Counting the levels of a Coulomb, logarithmic and linear potential for strangeonium

In the continuum in three dimensions, H = −2∇² + V(r), in GeV and GeV⁻¹, for two quarks of mass 0.5, with V(r) = −0.25/r + 0.2 ln r + 0.1r. For E = 3, 2.5 and 2, limit the number N(ℓ) of levels below E with angular momentum ℓ, and the total Σ(2ℓ + 1)N(ℓ).

Limits and their constants are rounded outwards to the digits shown (lower ones down, upper ones up), before being turned into whole counts. The tables' limits and the percentages come from the printed numbers.

In t = ln r, N(ℓ) counts the levels of −d²/dt² − q below −λ², where λ = ℓ + ½ and q = r²(E − V)/2. At E = 3, q = 0.025r(5 + 60r − 2r² − 4r ln r), which peaks at r ≈ 16 and vanishes at 23.8. As q ≤ 110.33 ≤ 11.5², only ℓ ≤ 10 can count (Hardy). Each nodal interval needs its own share of ∫q₊^p dt, where q₊ = max(q, 0) (Bargmann for p = 1, otherwise Glaser–Martin–Grosse–Thirring):
∫q₊ dt ≈ 127.51, times 1/2, gives N ≤ 63.76/λ
∫q₊² dt ≈ 9469.3, times 3/16, gives N ≤ 1776/λ³
∫q₊⁴ dt ≈ 7.9485×10⁷, times 945/8192, gives N ≤ 9170000/λ⁷
∫√q₊ dt ≈ 18.930, times 2/π, gives N ≤ 12.06, as V is monotonic (Calogero–Cohn)
Solvable wells in t, with y ∝ r^b, give both limits. Morse's c + A(2y − y²) has ⌈(√A − √(λ² − c))/|b| − ½⌉ levels. A negative count means none. Interval arithmetic proves:
(a) Aimed at ℓ = 0, y = (r/16)² allows q ≥ −0.1 + 110(2y − y²), so N ≥ ⌈4.744 − √(λ² + 0.1)/2⌉.
(b) Aimed at ℓ = 7, y = (r/16)^(3/2) allows q ≤ 0.64 + 110(2y − y²), so N ≤ ⌈6.493 − 2√(λ² − 0.64)/3⌉ for λ² > 0.64.
(c) Aimed at ℓ = 0, y = (r/15)^(3/2) allows q ≤ 0.01 + 120(2y − y²), so N ≤ ⌈6.803 − 2√(λ² − 0.01)/3⌉.
The table has the three integral limits that depend on λ, which are to be rounded down, and the lettered ones, which are to be rounded up. Then come the range that all the limits prove, Calogero and Cohn's included, and the true N from a validated node count.
ℓ | p=1 | p=2 | p=4 | (a) | (b) | (c) | proved | N
0 | 127.6 | 14300 | 1180000000 | 4.44 | none | 6.48 | 5–7 | 6
1 | 42.6 | 527 | 537000 | 3.97 | 5.65 | 5.81 | 4–6 | 5
2 | 25.6 | 114 | 15100 | 3.48 | 4.92 | 5.14 | 4–5 | 5
3 | 18.3 | 41.5 | 1430 | 2.98 | 4.23 | 4.48 | 3–5 | 4
4 | 14.2 | 19.5 | 246 | 2.48 | 3.55 | 3.81 | 3–4 | 3
5 | 11.6 | 10.7 | 60.3 | 1.98 | 2.87 | 3.14 | 2–3 | 3
6 | 9.81 | 6.47 | 18.8 | 1.49 | 2.20 | 2.48 | 2–3 | 2
7 | 8.51 | 4.21 | 6.87 | 0.99 | 1.53 | 1.81 | 1–2 | 2
8 | 7.51 | 2.90 | 2.87 | 0.49 | 0.86 | 1.14 | 1 | 1
9 | 6.72 | 2.08 | 1.32 | −0.01 | 0.19 | 0.48 | 0–1 | 1
10 | 6.08 | 1.54 | 0.66 | −0.51 | −0.48 | −0.19 | 0 | 0
The total, 226, is bracketed by 5 + 12 + 20 + 21 + 27 + 22 + 26 + 15 + 17 = 165 and 7 + 18 + 25 + 35 + 36 + 33 + 39 + 30 + 17 + 19 = 259. For ℓ ≤ 10, Bargmann alone allows 1347, and all the integrals 601. Numerically, as λ rises from ½, N drops at λ ≈ 0.89, 2.70, 4.47, 6.22, 7.95 and 9.66. These have Σλ ≈ 31.89 and Σλ³ ≈ 1754, which are 50% and 99% of their Lieb–Thirring limits, 63.76 and 1776.

At E = 2.5, q = 0.025r(5 + 50r − 2r² − 4r ln r), which peaks at r ≈ 13 and vanishes at 19.2. As q ≤ 59.79 ≤ 8.5², only ℓ ≤ 7 can count. The integrals are about 69.586, 2797.8, 6894300 and 14.088, so N ≤ 34.80/λ, 524.6/λ³, 795400/λ⁷ and 8.97.
(a) Aimed at ℓ = 0, y = (r/13)² allows q ≥ 59(2y − y²), so N ≥ ⌈3.340 − λ/2⌉.
(b) Aimed at ℓ = 0, y = (r/13)^(3/2) allows q ≤ 0.01 + 61(2y − y²), so N ≤ ⌈4.707 − 2√(λ² − 0.01)/3⌉.
ℓ | p=1 | p=2 | p=4 | (a) | (b) | proved | N
0 | 69.6 | 4200 | 102000000 | 3.09 | 4.39 | 4–5 | 4
1 | 23.2 | 156 | 46600 | 2.59 | 3.71 | 3–4 | 4
2 | 13.92 | 33.6 | 1310 | 2.09 | 3.05 | 3–4 | 3
3 | 9.95 | 12.3 | 124 | 1.59 | 2.38 | 2–3 | 2
4 | 7.74 | 5.76 | 21.3 | 1.09 | 1.71 | 2 | 2
5 | 6.33 | 3.16 | 5.23 | 0.59 | 1.05 | 1–2 | 1
6 | 5.36 | 1.92 | 1.63 | 0.09 | 0.38 | 1 | 1
7 | 4.64 | 1.25 | 0.60 | −0.41 | −0.29 | 0 | 0
The total, 87, is bracketed by 4 + 9 + 15 + 14 + 18 + 11 + 13 = 84 and 5 + 12 + 20 + 21 + 18 + 22 + 13 = 111.

At E = 2, q = 0.125r + r² − 0.05r³ − 0.1r² ln r, which peaks at r ≈ 9.7 and vanishes at 14.8. As q ≤ 28.3 ≤ 5.5², only ℓ ≤ 4 can count. The integrals are about 33.305, 632.59, 348830 and 9.8597, so N ≤ 16.66/λ, 118.7/λ³, 40240/λ⁷ and 6.28.
(a) Aimed at ℓ = 3, y = (r/9.2)^(3/2) allows q ≥ −11.54 + 39(2y − y²), so N ≥ ⌈3.663 − 2√(λ² + 11.54)/3⌉.
(b) Aimed at ℓ = 0, y = (r/10)² allows q ≥ 28(2y − y²), so N ≥ ⌈2.145 − λ/2⌉.
(c) Aimed at ℓ = 0, y = (r/9.7)^(3/2) allows q ≤ 0.01 + 29(2y − y²), so N ≤ ⌈3.091 − 2√(λ² − 0.01)/3⌉.
ℓ | p=1 | p=2 | p=4 | (a) | (b) | (c) | proved | N
0 | 33.4 | 950 | 5160000 | 1.37 | 1.89 | 2.77 | 2–3 | 3
1 | 11.2 | 35.2 | 2360 | 1.18 | 1.39 | 2.10 | 2–3 | 2
2 | 6.67 | 7.60 | 65.93 | 0.85 | 0.89 | 1.43 | 1–2 | 2
3 | 4.76 | 2.77 | 6.26 | 0.41 | 0.39 | 0.76 | 1 | 1
4 | 3.71 | 1.31 | 1.08 | −0.10 | −0.11 | 0.10 | 0–1 | 0
The total, 26, is bracketed by 2 + 6 + 5 + 7 = 20 and 3 + 9 + 10 + 7 + 9 = 38.